Temple's inequality by Wick ordering in three dimensions

(a) A particle in three dimensions has H = −∇² + V with V = x⁴ + x²y² + y²z²/10 + z⁴/2 + 4y² + 4z² (ħ²/2m = 1). E₀ is its lowest energy. Enclose E₀ from the mean and variance of H in a Gaussian.
(b) As in (a), with V = x⁴ + x²y² + y²z²/10 + z⁴/2 + x² + 4y² + 4z².
(c) As in (a), with V = x⁴ + x²y² + y²z²/10 + z⁴/2 + 4x² + 4y² + 4z².

Bounds are rounded outwards (lower ones down, upper ones up), and energy variances are rounded up. Gaps and percentages come from the rounded numbers as printed.

(a) The ground state is unchanged by every reversal of coordinates that keeps V; let E₁ be the next such level. With V₀ = 4x² + 4y² + 4z²,
  V − V₀ = (x² − 2)² + z⁴/2 + x²y² + y²z²/10 − 4
V₀'s first such excited state is the one that grows as x² times its Gaussian, at 2 + 2 + 2 + 4 + 4 = 14, so E₁ ≥ 14 − 4 = 10 = ρ. If E₁ ≥ ρ, then (H − E₀)(H − ρ) ≥ 0, so a state of mean energy η < ρ and variance σ² gives Temple's bounds η − σ²/(ρ − η) ≤ E₀ ≤ η.

If a Gaussian φ² gives x the variance α, the Wick powers :x²: = x² − α, :x³: = x³ − 3αx and :x⁴: = x⁴ − 6αx² + 3α² are orthogonal, with ⟨(:xⁿ:)²⟩ = n!αⁿ. Mixed powers are their products. In them, the constant term of Hφ/φ is η and the rest gives σ².

Take φ = e^(−x² − y² − z²), with variances (1/4, 1/4, 1/4). Then
  Hφ/φ = x⁴ + x²y² + y²z²/10 + z⁴/2 − 4x² + 6
    = :x⁴: + :x²y²: + (1/10):y²z²: + (1/2):z⁴: − (9/4):x²: + (11/40):y²: + (31/40):z²: + 107/20
  σ² = (3/32) + (1/64) + (1/10)²(1/64) + (1/2)²(3/32) + (9/4)²(1/8) + (11/40)²(1/8) + (31/40)²(1/8) ≤ 0.851
with 74% of that from :x²:. So η = 107/20 and E₀ ≥ 107/20 − 0.851/(10 − 107/20) = 48053/9300 > 5.166.

Take φ = e^(−5x²/6 − 13y²/12 − 13z²/12), with variances (3/10, 3/13, 3/13). Then
  Hφ/φ = x⁴ + x²y² + y²z²/10 + z⁴/2 − 25x²/9 − 25y²/36 − 25z²/36 + 6
    = :x⁴: + :x²y²: + (1/10):y²z²: + (1/2):z⁴: − (437/585):x²: − (869/2340):y²: + (49/2340):z²: + 89073/16900
  σ² = (243/1250) + (81/4225) + (1/10)²(324/28561) + (1/2)²(1944/28561) + (437/585)²(9/50) + (869/2340)²(18/169) + (49/2340)²(18/169) ≤ 0.346
with 56% of that from :x⁴:. So η = 89073/16900 and E₀ ≥ 89073/16900 − 0.346/(10 − 89073/16900) > 5.197.

So 5.197 ≤ E₀ ≤ 5.271, a gap of 1.4% of the zero-point energy. Numerically (uncertified) E₀ ≈ 5.2364. On the same scale the lower bounds 5.166 and 5.197 miss it by 1.3% and 0.75%, and the upper bounds 5.350 and 5.271 by 2.2% and 0.66%.

(b) With V₀ = 4x² + 4y² + 4z²,
  V − V₀ = (x² − 3/2)² + z⁴/2 + x²y² + y²z²/10 − 9/4
V₀'s first such excited state is the one that grows as x² times its Gaussian, at 2 + 2 + 2 + 4 + 4 = 14, so E₁ ≥ 14 − 9/4 = 47/4 = ρ.

Take φ = e^(−x² − y² − z²), with variances (1/4, 1/4, 1/4). Then
  Hφ/φ = x⁴ + x²y² + y²z²/10 + z⁴/2 − 3x² + 6
    = :x⁴: + :x²y²: + (1/10):y²z²: + (1/2):z⁴: − (5/4):x²: + (11/40):y²: + (31/40):z²: + 28/5
  σ² = (3/32) + (1/64) + (1/10)²(1/64) + (1/2)²(3/32) + (5/4)²(1/8) + (11/40)²(1/8) + (31/40)²(1/8) ≤ 0.413
with 47% of that from :x²:. So η = 28/5 and E₀ ≥ 28/5 − 0.413/(47/4 − 28/5) = 34027/6150 > 5.532.

Take φ = e^(−7x²/8 − y² − 9z²/8), with variances (2/7, 1/4, 2/9). Then
  Hφ/φ = x⁴ + x²y² + y²z²/10 + z⁴/2 − 33x²/16 − 17z²/16 + 6
    = :x⁴: + :x²y²: + (1/10):y²z²: + (1/2):z⁴: − (11/112):x²: + (97/315):y²: − (89/240):z²: + 147397/26460
  σ² = (384/2401) + (1/49) + (1/10)²(1/81) + (1/2)²(128/2187) + (11/112)²(8/49) + (97/315)²(1/8) + (89/240)²(8/81) ≤ 0.223
with 72% of that from :x⁴:. So η = 147397/26460 and E₀ ≥ 147397/26460 − 0.223/(47/4 − 147397/26460) > 5.534.

So 5.534 ≤ E₀ ≤ 5.571, a gap of 0.67% of the zero-point energy. Numerically (uncertified) E₀ ≈ 5.5560. On the same scale the lower bounds 5.532 and 5.534 miss it by 0.43% and 0.40%, and the upper bounds 5.600 and 5.571 by 0.79% and 0.27%.

(c) With V₀ = 4x² + 4y² + 4z²,
  V − V₀ = x⁴ + z⁴/2 + x²y² + y²z²/10
V₀'s first such excited state is the one that grows as x² times its Gaussian, at 2 + 2 + 2 + 4 + 4 = 14, so E₁ ≥ 14 = ρ.

Take φ = e^(−5x²/4 − y² − z²), with variances (1/5, 1/4, 1/4). Then
  Hφ/φ = x⁴ + x²y² + y²z²/10 + z⁴/2 − 9x²/4 + 13/2
    = :x⁴: + :x²y²: + (1/10):y²z²: + (1/2):z⁴: − (4/5):x²: + (9/40):y²: + (31/40):z²: + 158/25
  σ² = (24/625) + (1/100) + (1/10)²(1/64) + (1/2)²(3/32) + (4/5)²(2/25) + (9/40)²(1/8) + (31/40)²(1/8) ≤ 0.205
with 37% of that from :z²:. So η = 158/25 and E₀ ≥ 158/25 − 0.205/(14 − 158/25) > 6.2933.

Take φ = e^(−7x²/6 − y² − 13z²/12), with variances (3/14, 1/4, 3/13). Then
  Hφ/φ = x⁴ + x²y² + y²z²/10 + z⁴/2 − 13x²/9 − 25z²/36 + 13/2
    = :x⁴: + :x²y²: + (1/10):y²z²: + (1/2):z⁴: + (23/252):x²: + (108/455):y²: + (107/4680):z²: + 522299/82810
  σ² = (243/4802) + (9/784) + (1/10)²(9/676) + (1/2)²(1944/28561) + (23/252)²(9/98) + (108/455)²(1/8) + (107/4680)²(18/169) ≤ 0.0871
with 58% of that from :x⁴:. So η = 522299/82810 and E₀ ≥ 522299/82810 − 0.0871/(14 − 522299/82810) > 6.2958.

So 6.2958 ≤ E₀ ≤ 6.3072, a gap of 0.18% of the zero-point energy. Numerically (uncertified) E₀ ≈ 6.30254. On the same scale the lower bounds 6.2933 and 6.2958 miss it by 0.15% and 0.11%, and the upper bounds 6.3200 and 6.3072 by 0.28% and 0.074%.